12 repelling beads joined by 18 springs

Classical beads a to l move in three dimensions. Each of the springs ab, al, bc, bk, bl, cd, cg, ck, de, df, dg, ef, gh, gk, hi, hj, hk, ij has the energy r²/2, and each of the 66 pairs of beads adds 1/r, r being their distance. Springs can cross. Enclose the lowest energy E₀.

Bounds are rounded outwards (lower ones down, upper ones up), the best c down, and energies in other dimensions up. Unless stated otherwise, gaps come from the printed bounds.

For any w > 0, 1/r ≥ m(w) − wr²/2 with m = (3/2)w^(1/3), and equality at w = 1/r³. Giving each pair a weight w leaves Σ m(w) plus a quadratic form in the positions, with the matrix Ω = L − L(w), where L is the springs' graph Laplacian and L(w) that of the weights. So Ω ⪰ 0 proves E₀ ≥ Σ m(w).

Equal weights. The degrees are 2, 4, 4, 4, 2, 2, 4, 4, 2, 2, 4, 2, and det(λ − L) = λ(λ − 3)³(λ² − 7λ + 8)(λ³ − 10λ² + 26λ − 9)². Its lowest nonzero root, 0.40739, must cover the eigenvalue 12w of L(w), so w = 0.03394 (rounded down) and E₀ ≥ 32.05.

Paths. There are 18, 18, 18, 12 pairs at graph distances D = 1, 2, 3, 4. Try w = c/D³. By Cauchy–Schwarz a pair's r² is at most D times the sum of r² along a shortest path, so it loads each spring there by c/D², shared equally among such paths. The loads, divided by c, are
bc bk cd dg gh hk: 1 + (7/2)/4 + 5/9 + 4/16 = 2.6806
ab bl de df hi hj: 1 + 2/4 + 3/9 + 4/16 = 2.0833
cg ck gk: 1 + 1/4 + 2/9 = 1.4722
al ef ij: 1
Loads up to 1 keep Ω ⪰ 0, so c ≈ 0.3731. The unrounded c gives m ≈ 1.0798, 0.5399, 0.3599, 0.2700 and E₀ ≥ 38.87. Testing Ω directly allows c = 0.4421, for 41.13.

Free weights. E is convex in the Gram matrix of the beads, so its minimum in 11 dimensions is easy to find, and its unrounded distances give the best w, here rounded down.
pairs | D | r | w | m | r in 3D
ab bl de df hi hj | 1 | 1.275 | 0.481 | 1.17528 | 1.28
al ef ij | 1 | 0.952 | 1.16 | 1.57608 | 0.95
bc bk cd dg gh hk | 1 | 1.455 | 0.324 | 1.03024 | 1.45
cg ck gk | 1 | 1.094 | 0.763 | 1.37067 | 1.09
ac ak ce cf cl eg fg gi gj ik jk kl | 2 | 2.633 | 0.0547 | 0.56940 | 2.63
bd bh dh | 2 | 2.882 | 0.0417 | 0.52016 | 2.88
bg ch dk | 2 | 2.295 | 0.0826 | 0.65326 | 2.30
ad ah be bf bi bj di dj dl eh fh hl | 3 | 3.980 | 0.0158 | 0.37639 | 3.98
ag ci cj ek fk gl | 3 | 3.511 | 0.0231 | 0.42720 | 3.51
ae af ai aj ei ej el fi fj fl il jl | 4 | 4.977 | 0.00811 | 0.30137 | 4.93–5.02
Ω has the diagonal 0.162, 2.161, 1.478, 2.161, 0.162, 0.162, 1.478, 2.161, 0.162, 0.162, 1.478, 0.162, and exact elimination finds only the positive pivots 0.162, 0.503, 0.960, 1.78, 0.03, 0.005, 0.140, 0.410, 0.003, 0.003, 0.002. So E₀ ≥ 43.122. Weights of 14 digits (0.01 s) give 43.14660, and with the best of 150 descents in 3D,
43.14660 ≤ E₀ ≤ 43.14691.

Relative to the upper bound, the gap is 26% with equal weights, 9.9% with paths, 4.7% with the best c and 0.00072% with free weights. The relaxed optimum spans 5 dimensions (numerically), with Σx² = 29.1, 29.1, 0.453, 0.453, 0.453 along its principal axes. The trial has Σx² = 29.1, 29.1, 1.36. Of the gap, from unrounded values, under 0.1% is the quadratic form Ω, and the tangents lose over 99.9%, led by the row of ae (over 99.9%). The best energies found in 1D (57.2342) and in 2D (43.1815) obey the same bound.